Bottom of the lowest band, from local energies, in an oblique lattice with plane group p2

A particle in the infinite continuum has H = −∇² + V, where

V = 4 C₁ − 2 C₂
C₁ = cos y
C₂ = cos(x + y)

The coordinates are the phases bᵢ·r of the cell's reciprocal basis, so ∇² = ∂x² + 0.5∂x∂y + 2∂y², with energies in units of ħ²b₁²/2m. Reciprocal vectors G = (h, j) have integer entries, and |G|² = h² + 0.5hj + 2j². Bound the least energy E₀, which is measured from V's mean.

Bounds are rounded outwards (lower ones down, upper ones up). Percentages come from the printed numbers.

Term by term, V ≥ v = −(4×1 + 2×1) = −6. To improve on E₀ ≥ −6, write H = (∇ + ∇S)†·(∇ + ∇S) + ε, with S real and periodic. Here ε = V + ∇²S − |∇S|² is the local energy of exp(−S). The first term is nonnegative and annihilates exp(−S), so min ε ≤ E₀ ≤ max ε (Barta).

Build S from C₁ and C₂. Each symmetrized wave C below has −∇²C = tC, so its coefficient in ∇Cᵢ·∇Cⱼ is that in CᵢCⱼ times (tᵢ + tⱼ − t)/2.

wave | t | size at most
C₁ | 2 | 1
C₂ | 3.5 | 1
C₃ = cos x | 1 | 1
C₄ = cos 2y | 8 | 1
C₅ = cos(x + 2y) | 10 | 1
C₆ = cos(2x + 2y) | 14 | 1

C₁² = 1/2 + (1/2) C₄, so |∇C₁|² = 1 − C₄
C₁C₂ = (1/2) C₃ + (1/2) C₅, so ∇C₁·∇C₂ = (9/8) C₃ − (9/8) C₅
C₂² = 1/2 + (1/2) C₆, so |∇C₂|² = 7/4 − (7/4) C₆

For S = s₁C₁ + s₂C₂, ε has mean −s₁² − 1.75 s₂², and its terms include C₁ times 4 − 2 s₁ and C₂ times −2 − 3.5 s₂.

The coefficients 2 and −4/7 would make ∇²S cancel V. Tuned for a term-by-term estimate, S = −0.5 C₂ gives
ε = −0.4375 + 4 C₁ − 0.25 C₂ + 0.4375 C₆.
The waves add up to at most 4.688 in size, so E₀ ≥ −5.13.

Tuned for the true minimum, S = 0.72 C₁ − 0.29 C₂ gives
ε = −0.665575 + 2.56 C₁ − 0.985 C₂ + 0.4698 C₃ + 0.5184 C₄ − 0.4698 C₅ + 0.147175 C₆.
At (π, π), ε ≈ −3.55, and subdivision proves −3.67 ≤ ε ≤ 3.6 everywhere.

Since min ε is concave in S, it can be maximized numerically, and then proved by subdivision. The listed waves join S in order of their terms' sizes in the last ε above. The shortfall is measured from the upper end of −2.91528 ≤ E₀ ≤ −2.91527, which Ritz's method and a Schur complement give in 456 fully symmetric functions (the ground state is positive, so it has that symmetry).

waves in S | rounded coefficients of C₁, C₂ | E₀ ≥ | relative shortfall | time
C₁ and C₂ | 0.72, −0.29 | −3.67 | 26% | 50 ms
+ C₃, C₄ | 1.1, −0.22 | −3.17 | 8.7% | 73 ms
+ C₅, C₆ | 1.1, −0.27 | −3.09 | 6.0% | 0.1 s
+ 6 more from the previous row's ε | 1.2, −0.30 | −2.972 | 1.9% | 0.1 s
+ 12 more from the previous row's ε | 1.4, −0.32 | −2.934 | 0.64% | 0.5 s
+ 24 more from the previous row's ε | 1.4, −0.32 | −2.9190 | 0.13% | 2.0 s

Second-order perturbation theory gives −4²×(1/2)/2 − 2²×(1/2)/3.5 ≈ −4.571, which is provably too low, by about 57% of |E₀|.

Scale V by λ, and compare the first row's bound and relative shortfall with those of the Schur complement on the 5 functions of least t, which lowers λV among the rest to a floor proved afresh for each λ. Barta's bounds use the unrounded coefficients.

λ | E₀ at most | floor of λV | rounded coefficients in S | Barta | Schur
0.25 | −0.27287 | −1.5 | 0.32, −0.11 | −0.547 (100%) | −0.27387 (0.37%)
1 | −2.91527 | −6 | 0.72, −0.29 | −3.67 (26%) | −3.23 (11%)
4 | −17.5 | −24 | 1.5, −0.66 | −18.9 (8.0%) | −23.8 (36%)
16 | −82.7 | −96 | 3.0, −1.4 | −85.2 (3.0%) | −113.0 (37%)

Barta's bound is the higher only at λ = 4 and 16.